Six quantum particles joined as a tree with two leaves: bounds from springs

Six distinguishable particles of mass 1, except that numbers 5 and 6 have mass 2, move in the three-dimensional continuum at zero total momentum. They are bonded along 12, 16, 34, 45, 56, and H = Σpᵢ²/2mᵢ + Σ_bonds v(r), with ħ = 1. Bound the ground-state energy E for v = ln r and v = r.

Bounds are rounded outwards (lower ones down, upper ones up), and the constants in their formulas in the safe direction. Percentages come from the printed numbers.

If the kinetic energy is at least Σap², with each p conjugate to its bond, then E is at least the sum of the lowest levels e(a) of ap² + v. The naive split divides each particle's 1/2m equally among its bonds. Any springs kr²/2 on the bonds give a split that wastes nothing: if their ground state has ⟨r²⟩ = (3/2)D on a bond, then a = kD²/2 and p = Σₗ⟨rₗ·r⟩pₗ/⟨r²⟩ (optimized Hall–Post). In the tables D, a and e are rounded down in turn, and sums count each bond of a row. For k = 1 the normal modes' z = ω² solve (2z² − 7z + 4)(2z³ − 9z² + 10z − 2) = 0, and are 0.2554, 0.7192, 1.355, 2.781, 2.889, so Σω = ΣD ≈ 5.885.
bonds | naive a | D | a
12, 34 | 1/4 + 1/2 = 3/4 | 1.353002 | 0.915307
16, 45 | 1/4 + 1/8 = 3/8 | 1.124966 | 0.632774
56 | 1/8 + 1/8 = 1/4 | 0.929021 | 0.431540

For v = ln r, scaling gives e(a) ≥ 1.04433 + (ln a)/2. The best springs obey k ∝ 1/D, solved by iteration (0.05 s) and rounded.
bond | naive e | e at k = 1 | tuned k | D | a | e
12 (×2) | 0.9004 | 1.00008 | 0.5 | 1.89441 | 0.89719 | 0.99008
16 (×2) | 0.5539 | 0.81550 | 0.7 | 1.35050 | 0.63834 | 0.81988
56 | 0.3511 | 0.62413 | 1 | 0.94257 | 0.44421 | 0.63860
Summing over bonds gives E ≥ 3.2597 (naive), 4.25529 (k = 1) and 4.25852 (tuned k). Parabolas α + 0.497 kr²/2 that touch v lie above it, so envelope theory gives Σα + (3/2)Σω ≤ 0.2978 + 7.0916 × √0.497, and E ≤ 5.2973. A Gaussian with variances sD has ⟨H⟩ ≤ 1.7729/s + 2.5 ln s + 2.7340, so E ≤ 4.3749 at s = 0.709. Write it as exp(−ρ²/4s). Any function of this hyperradius ρ sees at most −0.47278∇² + 5 ln ρ − 3.8657 in 15 dimensions, the operator that reproduces those terms, so E ≤ 4.3475. On a tree, a product of two-body ground states has no cross terms, so E ≤ 2 e(1) + 2 e(3/4) + e(1/2) ≤ 4.5875, as e(1) ≤ 1.04434. A sum of 50 Gaussians reaches 4.2748 (2.9 s).
Thus 4.25852 ≤ E ≤ 4.2748. Relative to ⟨T⟩ = 2.5, the three splits fall short by 41%, 0.78% and 0.65%, and the envelope misses by 41%. Tuning the springs closes 17% of the gap left at k = 1.

For v = r, scaling gives e(a) ≥ 2.3381 a^(1/3). The best springs obey k ∝ 1/√D, solved by iteration (0.2 s) and rounded.
bond | naive e | e at k = 1 | tuned k | D | a | e
12 (×2) | 2.124 | 2.27013 | 0.78 | 1.526743 | 0.909068 | 2.26496
16 (×2) | 1.686 | 2.00730 | 0.88 | 1.201211 | 0.634879 | 2.00952
56 | 1.472 | 1.76686 | 1 | 0.934081 | 0.436253 | 1.77327
Summing over bonds gives E ≥ 9.092 (naive), 10.32172 (k = 1) and 10.32223 (tuned k). Parabolas α + 0.801 kr²/2 that touch v lie above it, so envelope theory gives Σα + (3/2)Σω ≤ 3.644 + 8.145 × √0.801, and E ≤ 10.934. A Gaussian with variances sD has ⟨H⟩ ≤ 2.0363/s + 8.9838 √s, so E ≤ 10.3520 at s = 0.59. Functions of its hyperradius see at most −0.54302∇² + 2.3586 ρ in 15 dimensions, so E ≤ 10.3445. On a tree, a product of two-body ground states has no cross terms, so E ≤ 2 e(1) + 2 e(3/4) + e(1/2) ≤ 10.7807, as e(1) ≤ 2.33811. A sum of 50 Gaussians reaches 10.3256 (1.9 s).
Thus 10.32223 ≤ E ≤ 10.3256. Relative to the best upper bound, the three splits fall short by 12%, 0.038% and 0.033%, and the envelope misses by 5.9%. Tuning the springs closes 13% of the gap left at k = 1.